Five particles with a nuclear force without exchange: the lowest level of each permutation symmetry

Five particles of equal mass move in the three-dimensional continuum at zero total momentum, with H = Σpᵢ²/2m + Σv(rᵢⱼ) over 10 pairs and v(r) = −51.5 exp(−(r/1.6)²). Units are MeV and fm, with ħ²/m = 41.47. Functions of their positions are sorted by Young diagrams, from the symmetric [5] to the antisymmetric [1,1,1,1,1]. Bound the bottom E of the spectrum for each diagram with at most four columns (as spin and isospin require of nucleons). Which orderings follow?

Bounds are rounded outwards (lower ones down, upper ones up). Gaps come from the printed numbers.

Pairs. At zero total momentum H is the sum over pairs of ap² + v with a = 82.94/5 (Hall–Post), so an even pair is above that operator's lowest even level, and an odd pair above its lowest odd one (0 if there is none). These are at least −10.01 and 0. On average, even pairs outnumber odd ones by the diagram's content, Σ(column − row).
Stars. H is also half the sum, over each choice of a central particle, of the others moving independently around it in ap² + v with a = 41.47/4 (Lévy-Leblond). They must fill its levels as if each column of the diagram were one kind of fermion. Let Fₙ be the sum of the lowest n states; labels such as 1p count the levels within a partial wave. A column of length n then contributes [(5 − n)Fₙ + nFₙ₋₁]/2. The lowest states are at or above −16.32 (1s) and −0.47 (1p ×3).
diagram | content | even, odd pairs | pairs: E ≥
[4,1] | 5 | 7.5, 2.5 | −75.1
[3,2] | 2 | 6, 4 | −60.1
[3,1,1] | 0 | 5, 5 | −50.1
[2,2,1] | −2 | 4, 6 | −40.1
[2,1,1,1] | −5 | 2.5, 7.5 | −25.1
[1,1,1,1,1] | −10 | 0, 10 | 0
Stars beat pairs for none of these; for [1,1,1,1,1] they give 2.5 F₄ ≥ −44.4.

Upper bounds come from one determinant for each column, a product that has exactly that symmetry because the columns fill nested sets of oscillator orbitals, the lowest being exp(−r²/2s), filled in the order x, y, z, xx, xy, xz, yy, …. With Q quanta, their internal kinetic energy is 41.47(Q + 6)/2s, and their potential energy is a sum of Talmi integrals Iₖ, the means of v in the densities r²ᵏ exp(−r²/2s). The gap to the best lower bound is relative to the size of the lower bound. Where no s binds, separated particles give 0.
diagram | Q | ⟨V⟩ | s | E ≤ | gap
[4,1] | 1 | (15/2)I₀ + (5/2)I₁ | 1.04 | −47.8 | 36%
[3,2] | 2 | (23/4)I₀ + (7/2)I₁ + (3/4)I₂ | 1.39 | −10.5 | 83%
[3,1,1] | 2 | 5I₀ + 5I₁ | 1.37 | −7.1 | 86%
[2,2,1] | 3 | (7/2)I₀ + (11/2)I₁ + I₂ | – | 0 | –
[2,1,1,1] | 3 | (5/2)I₀ + (15/2)I₁ | – | 0 | –
[1,1,1,1,1] | 5 | (81/8)I₁ − (11/4)I₂ + (21/8)I₃ | – | 0 | –

What follows. The bounds order 5 of the 15 pairs of diagrams: [4,1] is below [2,2,1], [2,1,1,1] and [1,1,1,1,1]; [3,2] and [3,1,1] are below [1,1,1,1,1].